Which excitation classes a density-matrix bound needs: GeCl₂, (6e, 6o)

The model geometry is C2v, with these bond lengths in Å: each Ge–Cl 2.19. Angle: Cl1–Ge–Cl2 100°. H is the Coulomb Hamiltonian of 6 electrons in the 6 natural orbitals of a ¹A₁ CASSCF/def2-SVP solution, with 30 inner orbitals (14 a₁, 3 a₂, 4 b₁, 9 b₂) kept full. This finite model is defined by its integrals in double precision, and its lower bounds say nothing about the continuum.

Orbitals (C2v labels; main atomic weights; outer means beyond the valence shells):
1 (b₁): π(Ge–Cl); Cl 3p 89%, Ge 4p 10%
2 (b₂): σ(Ge–Cl); Cl 3p 77%, Ge 4p 21%
3 (a₁): on Ge; Ge 4s 68%, Ge 4p 25%
4 (b₁): Ge 4pπ
5 (b₂): σ*(Ge–Cl); Ge 4p 68%, Cl 3p 16%, non-valence 11%
6 (a₁): partly outer

The determinant Φ with occupations |222000⟩ lies at −2993.8976 hartree. E is H's lowest singlet eigenvalue, in millihartree (mEh) from there, and −E will be called the correlation energy. If operators are sorted by whether each index is filled or empty in Φ, which classes tighten the lower bound?

Energy bounds are rounded outwards (lower ones down, upper ones up). The gaps and percentages that follow come from the printed numbers.

⟨H⟩ is linear in the one- and two-electron density matrices (the moments), so its minimum under conditions that every state obeys is a lower bound, here certified in interval arithmetic. The minimizing moments are called the optimum. With annihilators a, occupations n = a†a and their total N, ⟨B†B⟩ ≥ 0 for any linear combination B of monomials aa (D), a†a† (Q) or a†a (G). For aaa (T1) or a†aa (T2), the three-electron terms cancel in ⟨B†B + BB†⟩ ≥ 0. The moments are spin-invariant, and obey the sum rules ⟨X(N − 6)⟩ = ⟨XS_z⟩ = 0 for X = 1 or a†a.

Full CI (55 ¹A₁ functions) gives a state Ψ with the leading weights |222000⟩ 0.956, |220200⟩ 0.025, |220020⟩ 0.0096, |220002⟩ 0.0043, |211011⟩ 0.0015, |112110⟩ 0.0011 and occupations 1.997, 1.995, 1.920, 0.052, 0.024, 0.011. Ψ proves E ≤ −34.3603 and is numerically exact, so a lower bound's gap to that is its own slack. DQG gives E ≥ −35.562 in 0.04 s, a gap of 1.2017 mEh, or 3.5% of the correlation energy.

Write o for an annihilator on the filled orbitals 1, 2 and 3, and v for one on the empty 4, 5 and 6. The column Φ has ⟨B†B⟩, or ⟨B†B + BB†⟩, in Φ for a monomial B on distinct spin orbitals. Moments are uncertified. Barring one class of monomials from the B of DQG gives:
class | monomials | Φ | E ≥ without it | factor on the gap
oo (D) | C(6,2) = 15 | 1 | −38.58 | ×3.51
ov (D) | 6×6 = 36 | 0 | −35.740 | ×1.15
vv (D) | C(6,2) = 15 | 0 | −38.68 | ×3.59
o†o† (Q) | C(6,2) = 15 | 0 | −37.02 | ×2.21
o†v† (Q) | 6×6 = 36 | 0 | −35.839 | ×1.23
v†v† (Q) | C(6,2) = 15 | 1 | −36.38 | ×1.68
o†o (G) | 6×6 = 36 | 0 | −37.83 | ×2.89
o†v (G) | 6×6 = 36 | 0 | −61.4 | ×22.5
v†o (G) | 6×6 = 36 | 1 | −58.1 | ×19.8
v†v (G) | 6×6 = 36 | 0 | −37.92 | ×2.96

Without vv, the optimum violates D, for example on orbitals 3 [on Ge], 4 [Ge 4pπ] and 5 [σ*(Ge–Cl)]. Take B₁ = a₃↓a₃↑, B₂ = a₄↓a₄↑ and B₃ = a₅↓a₅↑.
rounded mean of | Ψ | optimum
B₁†B₁ = n₃↑n₃↓ | 0.959 | 0.952
B₂†B₂ = n₄↑n₄↓ | 0.025 | 0.028
B₃†B₃ = n₅↑n₅↓ | 0.011 | 0.006
B₁†B₂ = a†₃↑a†₃↓a₄↓a₄↑ | −0.154 | −0.167
B₁†B₃ = a†₃↑a†₃↓a₅↓a₅↑ | −0.096 | −0.106
B₂†B₃ = a†₄↑a†₄↓a₅↓a₅↑ | 0.015 | −0.014
For B = B₁ + 3B₂ + 3B₃, the last column gives ⟨B†B⟩ = 0.952 + 9×0.028 + 9×0.006 − 6×0.167 − 6×0.106 − 18×0.014 = −0.632, against 0.053 in Ψ.

Without o†o†, the optimum violates Q, for example on orbitals 1 [π(Ge–Cl)] and 2 [σ(Ge–Cl)]. Take B₁ = a†₂↑a†₂↓ and B₂ = a†₁↑a†₁↓.
rounded mean of | Ψ | optimum
B₁†B₁ = (1−n₂↑)(1−n₂↓) = 1 − n₂↑ − n₂↓ + n₂↑n₂↓ | 0.001 | 0.000
B₂†B₂ = (1−n₁↑)(1−n₁↓) = 1 − n₁↑ − n₁↓ + n₁↑n₁↓ | 0.000 | −0.001
B₁†B₂ = a₂↓a₂↑a†₁↑a†₁↓ = a†₁↑a†₁↓a₂↓a₂↑ | 0.000 | −0.004
The last column's −0.001 for B₂ is already impossible, and the cross term makes it worse. For B = B₁ + B₂, ⟨B†B⟩ = 0.000 − 0.001 − 2×0.004 = −0.009, against 0.001 in Ψ.

Without o†v, the optimum violates G, for example on orbitals 1 [π(Ge–Cl)], 3 [on Ge], 4 [Ge 4pπ] and 6 [partly outer]. Take B₁ = a†₄↑a₃↑, B₂ = a†₃↓a₄↓ and B₃ = a†₁↑a₆↑.
rounded mean of | Ψ | optimum
B₁†B₁ = n₃↑(1−n₄↑) = n₃↑ − n₃↑n₄↑ | 0.959 | 0.951
B₂†B₂ = (1−n₃↓)n₄↓ = n₄↓ − n₃↓n₄↓ | 0.025 | 0.033
B₃†B₃ = (1−n₁↑)n₆↑ = n₆↑ − n₁↑n₆↑ | 0.000 | 0.017
B₁†B₂ = a†₃↑a₄↑a†₃↓a₄↓ = a†₃↑a†₃↓a₄↓a₄↑ | −0.154 | −0.151
B₁†B₃ = a†₃↑a₄↑a†₁↑a₆↑ = −a†₁↑a†₃↑a₆↑a₄↑ | −0.018 | −0.117
B₂†B₃ = a†₄↓a₃↓a†₁↑a₆↑ = −a†₁↑a†₄↓a₆↑a₃↓ | 0.003 | −0.003
For B = B₁ + 3B₂ + 3B₃, the last column gives ⟨B†B⟩ = 0.951 + 9×0.033 + 9×0.017 − 6×0.151 − 6×0.117 − 18×0.003 = −0.261, against 0.206 in Ψ.

Now add one three-index class to DQG. An eigenvalue is the least value of a condition's mean square over B with coefficients of norm 1, here at the DQG optimum (– if above −10⁻⁵).
class | monomials | Φ | eigenvalue | E ≥ | gap closed
ooo (T1) | C(6,3) = 20 | 1 | – | −35.562 | 0%
oov (T1) | C(6,2)×6 = 90 | 0 | −0.00026 | −35.530 | 2.7%
ovv (T1) | 6×C(6,2) = 90 | 0 | −0.00069 | −35.317 | 20%
vvv (T1) | C(6,3) = 20 | 1 | – | −35.562 | 0%
o†oo (T2) | 6×C(6,2) = 90 | 0 | – | −35.562 | 0%
o†ov (T2) | 6×6×6 = 216 | 0 | −0.00030 | −35.530 | 2.7%
o†vv (T2) | 6×C(6,2) = 90 | 1 | – | −35.562 | 0%
v†oo (T2) | 6×C(6,2) = 90 | 1 | – | −35.562 | 0%
v†ov (T2) | 6×6×6 = 216 | 0 | −0.00094 | −35.021 | 45%
v†vv (T2) | 6×C(6,2) = 90 | 0 | – | −35.562 | 0%

Within v†ov, the DQG optimum violates T2, for example on orbitals 2 [σ(Ge–Cl)], 3 [on Ge], 5 [σ*(Ge–Cl)] and 6 [partly outer]. Take B₁ = a†₆↓a₅↑a₂↑ and B₂ = a†₆↓a₆↑a₃↑ (braces are anticommutators).
rounded mean of | Ψ | DQG
{B₁†, B₁} = n₂↑n₅↑(1−n₆↓) + (1−n₂↑)(1−n₅↑)n₆↓ = n₆↓ + n₂↑n₅↑ − n₂↑n₆↓ − n₅↑n₆↓ | 0.00972 | 0.00940
{B₂†, B₂} = n₃↑n₆↑(1−n₆↓) + (1−n₃↑)(1−n₆↑)n₆↓ | 0.00032 | −0.00006
{B₁†, B₂} = [(1−n₆↓) + n₆↓]a†₂↑a†₅↑a₆↑a₃↑ = a†₂↑a†₅↑a₆↑a₃↑ | 0.00096 | 0.00162
The last column's −0.00006 for B₂ is already impossible, and the cross term makes it worse. For B = B₁ − 4B₂, ⟨B†B + BB†⟩ = 0.00940 − 16×0.00006 − 8×0.00162 = −0.00452, against 0.00716 in Ψ. Alone, this 2×2 block gives E ≥ −35.542, closing 1.7% of the gap.

Two classes in the same B also bring their cross terms. The best six of the 21 pairs within T1 or T2:
pair | their separate shares | E ≥ | gap closed
o†vv with v†ov | 0% and 45% | −34.708 | 71%
o†ov with v†oo | 2.7% and 0% | −34.837 | 60%
o†ov with v†ov | 2.7% and 45% | −34.913 | 54%
o†oo with v†ov | 0% and 45% | −34.961 | 50%
o†ov with v†vv | 2.7% and 0% | −34.963 | 50%
v†ov with v†vv | 45% and 0% | −34.991 | 48%

Across o†vv and v†ov, the DQG optimum violates T2, for example on orbitals 2 [σ(Ge–Cl)], 4 [Ge 4pπ] and 5 [σ*(Ge–Cl)]. Take B₁ = a†₂↓a₅↑a₄↓, B₂ = a†₅↓a₄↓a₂↑ and B₃ = a†₄↑a₅↑a₂↑.
rounded mean of | Ψ | DQG
{B₁†, B₁} = (1−n₂↓)n₄↓n₅↑ + n₂↓(1−n₄↓)(1−n₅↑) = n₂↓ − n₂↓n₄↓ − n₂↓n₅↑ + n₄↓n₅↑ | 0.9613 | 0.9611
{B₂†, B₂} = n₂↑n₄↓(1−n₅↓) + (1−n₂↑)(1−n₄↓)n₅↓ | 0.0265 | 0.0272
{B₃†, B₃} = n₂↑(1−n₄↑)n₅↑ + (1−n₂↑)n₄↑(1−n₅↑) | 0.0097 | 0.0086
{B₁†, B₂} = [n₄↓ + (1−n₄↓)]a†₅↑a†₅↓a₂↓a₂↑ = a†₅↑a†₅↓a₂↓a₂↑ | −0.0297 | −0.0332
{B₁†, B₃} = [n₅↑ + (1−n₅↑)]a†₄↑a†₄↓a₂↓a₂↑ = a†₄↑a†₄↓a₂↓a₂↑ | −0.0017 | 0.0073
{B₂†, B₃} = [n₂↑ + (1−n₂↑)]a†₄↑a†₄↓a₅↓a₅↑ = a†₄↑a†₄↓a₅↓a₅↑ | 0.0155 | 0.0155
For B = B₁ + 13B₂ − 22B₃, the last column gives ⟨B†B + BB†⟩ = 0.9611 + 169×0.0272 + 484×0.0086 − 26×0.0332 − 44×0.0073 − 572×0.0155 = −0.3301, against 0.5712 in Ψ. Alone, this 3×3 block gives E ≥ −35.451, closing 9.2% of the gap.

Across o†ov and v†oo, the DQG optimum violates T2, for example on orbitals 2 [σ(Ge–Cl)], 3 [on Ge] and 5 [σ*(Ge–Cl)]. Take B₁ = a†₅↓a₃↑a₂↑ and B₂ = a†₃↓a₅↑a₂↑.
rounded mean of | Ψ | DQG
{B₁†, B₁} = n₂↑n₃↑(1−n₅↓) + (1−n₂↑)(1−n₃↑)n₅↓ = n₅↓ + n₂↑n₃↑ − n₂↑n₅↓ − n₃↑n₅↓ | 0.9572 | 0.9581
{B₂†, B₂} = n₂↑(1−n₃↓)n₅↑ + (1−n₂↑)n₃↓(1−n₅↑) | 0.0097 | 0.0088
{B₁†, B₂} = −[n₂↑ + (1−n₂↑)]a†₃↑a†₃↓a₅↓a₅↑ = −a†₃↑a†₃↓a₅↓a₅↑ | 0.0958 | 0.0969
In the last column the cross term's size exceeds the Cauchy–Schwarz limit √(0.9581×0.0088) = 0.0918. For B = B₁ − 9B₂, ⟨B†B + BB†⟩ = 0.9581 + 81×0.0088 − 18×0.0969 = −0.0733, against 0.0185 in Ψ. Alone, this 2×2 block gives E ≥ −35.452, closing 9.2% of the gap.

From the best pair, classes are added according to the eigenvalue that they expose at the last optimum.
added | eigenvalue | spin-adapted operators | E ≥ | gap over −E | DQG gap closed | seconds
o†vv, v†ov | −0.0013 | 117 | −34.708 | 1.0% | 71% | 0.07
o†ov | −0.00029 | 198 | −34.616 | 0.74% | 79% | 0.1
o†oo | −0.00019 | 234 | −34.5310 | 0.50% | 86% | 0.1
v†oo | −0.00031 | 270 | −34.4423 | 0.24% | 93% | 0.2
v†vv | −0.00007 | 306 | −34.3802 | 0.058% | 98% | 0.2
ooo, oov, ovv, vvv | not calculated | 396 | −34.3802 | 0.058% | 98% | 0.3

With 30% of the operators, o†vv and v†ov bring 72% of what all of T1 and T2 bring.